An electron in an orthorhombic nanocrystal with 10 facets

In nm, the crystal is cut out by z ≤ 2, x + y ≤ 3 and x + z ≤ 3, with their images under all sign changes. Bound the lowest eigenvalue λ of the continuum −∇² with hard walls, and the confinement energy 38.1λ/m meV for an effective mass of m = 0.067 electron masses.

Bounds are rounded outwards (lower ones down, upper ones up). Gaps, percentages and energies in meV come from the printed bounds.

facet | copies | corners | area | distance from (0, 0, 0) | copies×area/distance
z = 2 | 2 | (−1, −2, 2), (0, −3, 2), (1, −2, 2), (1, 2, 2), (0, 3, 2), (−1, 2, 2) | 10 | 2 | 10
x + y = 3 | 4 | (1, 2, −2), (0, 3, −2), (0, 3, 2), (1, 2, 2), (3, 0, 0) | 8√2 | 3√2/2 | 64/3
x + z = 3 | 4 | (3, 0, 0), (1, 2, 2), (1, −2, 2) | 4√2 | 3√2/2 | 32/3

The volume is 40/3 + 32 + 16 = 184/3, and a ball of that volume has a lower level (Faber–Krahn), so λ ≥ 1.649. A trial state that is constant on scaled copies of the surface gives λ ≤ π²Σ(area/distance)/(3×volume) ≈ π²×42.000/(3×61.333), at most 2.253.

The section at height z or −z has the area S = 18 − 2z² for 0 ≤ z ≤ 2. By Faber–Krahn in the plane it costs at least V = (2.4048255…)²π/S, so the lowest level of −f″ + Vf is a lower bound. With each slab's least V, integrate −f″ + Vf = 1.67f downwards from f(2) = 0:

down to z | largest S | V ≥ | −f′/f
1.9 | 10.78 | 1.68 | 10.0
1.8 | 11.52 | 1.57 | 4.99
1.7 | 12.22 | 1.48 | 3.32
1.6 | 12.88 | 1.41 | 2.47
1.5 | 13.50 | 1.34 | 1.95
1.4 | 14.08 | 1.29 | 1.60
1.3 | 14.62 | 1.24 | 1.34
1.2 | 15.12 | 1.20 | 1.14
1.1 | 15.58 | 1.16 | 0.980
1 | 16.00 | 1.13 | 0.843
0.9 | 16.38 | 1.10 | 0.725
0.8 | 16.72 | 1.08 | 0.620
0.7 | 17.02 | 1.06 | 0.527
0.6 | 17.28 | 1.05 | 0.441
0.5 | 17.50 | 1.03 | 0.361
0.4 | 17.68 | 1.02 | 0.286
0.3 | 17.82 | 1.01 | 0.213
0.2 | 17.92 | 1.01 | 0.144
0.1 | 17.98 | 1.01 | 0.077
0 | 18.00 | 1.00 | 0.0097

With no node and f still growing at the middle, λ ≥ 1.67. Among states even under x → −x, y → −y and z → −z, Liu's Crouzeix–Raviart bound (8637 faces) puts the first two levels above 1.73 and 4.62. Given the second, Lehmann–Goerisch turns each Ritz upper bound into a lower one, here with polynomials on 56 tetrahedra:

degree | functions | lower | upper | gap/upper | time
2 | 79 | 1.813 | 1.850 | 2.0% | 20 ms
3 | 260 | 1.8266 | 1.8284 | 0.098% | 30 ms
4 | 610 | 1.82728 | 1.82756 | 0.015% | 90 ms
6 | 2041 | 1.827404 | 1.827441 | 0.0020% | 0.6 s

With 1.827404 ≤ λ ≤ 1.827441, the energy is 1039.16 to 1039.19 meV, of which Faber–Krahn proves 90% and the slices 91%. The lowest level that is odd under x → −x lies in [3.82513, 3.82606], by the same method, so it is 1135.9 to 1136.6 meV higher. The lowest level that is odd under y → −y lies in [3.39491, 3.39541], by the same method, so it is 891.35 to 891.66 meV higher. The lowest level that is odd under z → −z lies in [3.8472, 3.8487], by the same method, so it is 1148.5 to 1149.5 meV higher.